Boundary terms in a cluster bound for the extended Hubbard model on the triangular necklace at n = 1

Spin-½ electrons move on an infinite one-dimensional lattice with sites A, B and C in each cell. Each cell's bonds, with the far end's cell offset in brackets, are of three types:
  α (in triangles): A–B, A–C, with t = 1, V = 1
  β (in triangles): B–C, with t = 1, V = 1
  γ (backbone): A–A(1), with t = 0.25, V = 0.25
Coordination numbers are 4 for A, and 2 for B and C.

  H = Σ_bonds [−t T_ij + V q_i q_j] + Σ_sites (U/2) q_i²,

with T_ij = Σ_σ (c†_iσ c_jσ + h.c.) and q_i = n_i − 1. Here U = 1. There is n = 1 electron per site, and e is the ground-state energy per site.

Take the cluster A0 B0 A1 B1 C1 A2, with sites numbered 1 to 6 in that order. Sites are named by position, so B1 is site B of cell 1. Which equalities between the means of equivalent operators raise its lower bound on e most, once the weights of H's own terms are optimized?

Bounds are rounded outwards (lower ones down, upper ones up). Gaps and percentages come from the printed numbers.

Averaging a ground state over the lattice's symmetries keeps its energy and gives equivalent terms equal means. The equivalent sites are B ~ C. So if a cluster operator h has the same total coefficient, for each type of term, as one cell of H − μ Σ q_i, then 3e = ⟨h⟩, which is at least the lowest level λ of h over all sectors of particle number and Sᶻ. Each bound has its own best μ, and a cluster's means refer to a mixture of the lowest states of h with the right density. The cluster has the bonds α 12 34 35, β 45, γ 13 36. Equal weights give
  h = −(2/3)(T_12 + T_34 + T_35) − T_45 − 0.125(T_13 + T_36) + (1/6)(q_1² + q_3² + q_6²) + (1/3)(q_2² + q_4² + q_5²) + (2/3)(q_1 q_2 + q_3 q_4 + q_3 q_5) + q_4 q_5 + 0.125(q_1 q_3 + q_3 q_6) − μ[(1/3)(q_1 + q_3 + q_6) + (2/3)(q_2 + q_4 + q_5)],
and e ≥ −1.4553 at μ ≈ 1.06. The largest sector has 400 states. Some of the means that should agree are (uncertified)
  q_1² 0.560, q_3² 0.522, q_6² 0.579;
  q_2² 0.560, q_4² 0.535, q_5² 0.535;
  T_12 1.920, T_34 0.812, T_35 0.812;
  q_1 q_2 −0.555, q_3 q_4 −0.056, q_3 q_5 −0.056;
  T_13 0.162, T_36 1.449;
  q_1 q_3 0.048, q_3 q_6 −0.406;
  q_1 −0.254, q_3 −0.297, q_6 0.551;
  q_2 0.256, q_4 −0.128, q_5 −0.128.
The optimized weights, at μ = 0.93, round to
  h = −2(T_34 + T_35)/2 − T_45 − 0.12 T_13 − 0.13 T_36 + 0.04 q_1² + 0.42 q_3² + 0.04 q_6² + (q_4² + q_5²)/2 + 2(q_3 q_4 + q_3 q_5)/2 + q_4 q_5 + 0.14 q_1 q_3 + 0.11 q_3 q_6 − 0.02 q_1 − 0.9 q_3 − 0.01 q_6 − 1.86(q_4 + q_5)/2.
With 0, 1, 2, … electrons the lowest levels are about 7.54, 2.06, −2.44, −3.04, −3.158, −3.159, −3.159, −3.160, −3.160, −3.160, −2.56, −0.75, 1.96. The proved minimum gives e ≥ −3.1603/3 ≥ −1.0535. A separate certificate, not shown, has less rounded coefficients, and its own minimum over all particle numbers gives −1.0528.

Upper bounds come from trial states. Uncorrelated sites, filled at random so as to minimize just the on-site terms, have energy 0. A Hartree–Fock state in a doubled cell (local spins up to 0.30, a net spin of 0.17 per site, densities that differ by up to 0.69 on equivalent sites) gives e ≤ −1.0219. Matrix-product states of bond dimension 16 and 40 give e ≤ −1.0230 and −1.0233. A gap is the distance from a lower bound to −1.0233, relative to the energy 1.0233 gained over the uncorrelated sites.

If operators F and G are equivalent in the lattice, a multiple of F − G may be added to h, and the best one forces ⟨F⟩ = ⟨G⟩. We write S_i for the spin at i, X_ij = Σ_σ (c†_iσ c_jσ + h.c.)(n_i,−σ − ½), Y_ij = Σ_σ (c†_iσ c_jσ + h.c.)(n_i,−σ − n_j,−σ)² and S_ij = ½ c†_i σ c_j + h.c. (σ being the Pauli matrices). For the five types of operator whose means disagree most, among simple ones on up to three orbitals, imposing just the most violated relation gives
  T_23 − T_56, with mean 0.383: e ≥ −1.0490;
  q_1² T_23 − q_3² T_56, with mean 0.280: e ≥ −1.0495;
  X_35 − X_12, with mean 0.232: e ≥ −1.0520;
  Y_23 − Y_56, with mean 0.1975: e ≥ −1.0499;
  S_6·S_35 − S_3·S_12, with mean 0.193: e ≥ −1.0504.
Each step below makes such trials and keeps the best, reoptimizing all coefficients. An arrow is a translation, and ~ another symmetry.
step | F | G | their sites | ⟨F⟩, ⟨G⟩ before | both after | lower bound | its rise as a share of the starting gap
1 | T_23 | T_56 | B0 A1 ~ C1 A2 | 0.002, −0.381 | −0.191 | −1.0490 | 13%
2 | T_23 | T_46 | B0 A1 → B1 A2 | −0.191, −0.511 | −0.323 | −1.0466 | 8.1%
3 | q_6 q_3² | q_3 q_6² | A2 A1 ~ A1 A2 | 0.075, −0.022 | 0.032 | −1.0441 | 8.5%
4 | q_1 T_23 | q_3 T_56 | A0 B0 A1 ~ A1 C1 A2 | −0.095, −0.199 | −0.189 | −1.0431 | 3.4%
5 | X_36 | X_63 | A1 A2 ~ A2 A1 | 0.072, −0.009 | 0.047 | −1.0426 | 1.7%
6 | q_6 q_1² | q_1 q_6² | A2 A0 ~ A0 A2 | 0.094, 0.014 | 0.047 | −1.0423 | 1.0%
7 | q_1 T_35 | q_3 T_12 | A0 A1 C1 ~ A1 A0 B0 | 0.219, 0.074 | 0.147 | −1.0421 | 0.7%
8 | q_2 T_13 | q_5 T_13 | B0 A0 A1 ~ C1 A0 A1 | 0.064, −0.034 | −0.018 | −1.0419 | 0.7%
9 | q_1 T_34 | q_1 T_35 | A0 A1 B1 ~ A0 A1 C1 | 0.275, 0.138 | 0.208 | −1.0417 | 0.7%
10 | q_1² T_23 | q_3² T_15 | A0 B0 A1 ~ A1 A0 C1 | −0.157, −0.233 | −0.182 | −1.0415 | 0.7%
11 | X_34 | X_12 | A1 B1 → A0 B0 | 0.126, 0.063 | 0.124 | −1.0414 | 0.3%
12 | S_3·S_4 | S_1·S_2 | A1 B1 → A0 B0 | −0.045, −0.154 | −0.044 | −1.0412 | 0.7%

At step 3 the largest mismatch, 0.122 between q_6 T_35 and q_3 T_12, would have gained 0.0006, against 0.0025 for the one kept.

Optimizing the weights of H's terms imposes 14 relations and gives −1.0528. Whole families, with P_ij = c†_i↑ c†_i↓ c_j↓ c_j↑ + h.c. and R_kij = c†_k↑ c†_k↓ (c_i↓ c_j↑ + c_j↓ c_i↑) + h.c., add to that:
family | more relations | lower bound | share of that gap closed
+ q_k² T_ij | 28 | −1.0459 | 23%
+ T_ij | 4 | −1.0466 | 21%
+ S_k·S_ij | 28 | −1.0470 | 20%
+ Y_ij | 7 | −1.0482 | 16%
+ q_k T_ij | 28 | −1.0485 | 15%
+ q_i q_j² | 19 | −1.0486 | 14%
+ R_kij | 28 | −1.0493 | 12%
+ q_k S_i·S_j | 28 | −1.0501 | 9.2%
+ q_k² S_i·S_j | 28 | −1.0509 | 6.4%
+ X_ij | 19 | −1.0513 | 5.1%
+ S_i·S_j | 7 | −1.0514 | 4.7%
+ q_k q_i q_j | 8 | −1.0514 | 4.7%
+ P_ij | 7 | −1.0526 | 0.7%
+ q_i² q_j² | 7 | −1.0526 | 0.7%
+ the families on up to two orbitals together | 74 | −1.0412 | 39%
The first eight families' largest mismatches at the optimized weights are q_1² T_23 0.049 against q_3² T_46 −0.231; T_23 0.002 against T_56 −0.381; S_6·S_35 0.173 against S_3·S_12 −0.020; Y_23 0.0005 against Y_56 −0.197; q_1 T_23 −0.142 against q_3 T_46 −0.231; q_6 q_3² 0.080 against q_3 q_6² −0.021; R_324 −0.00004 against R_124 −0.075; q_1 S_2·S_3 −0.0003 against q_3 S_4·S_6 −0.043.
The family q_i q_j, with four relations, gains next to nothing alone and has no row. The last row took 8 s from a warm start, and the twelve chosen relations reach 100% of its gain over their starting point.

Result: −1.0412 ≤ e ≤ −1.0233, a gap of 1.7%. The lower bound comes from step 12, by a separate certificate that is not shown.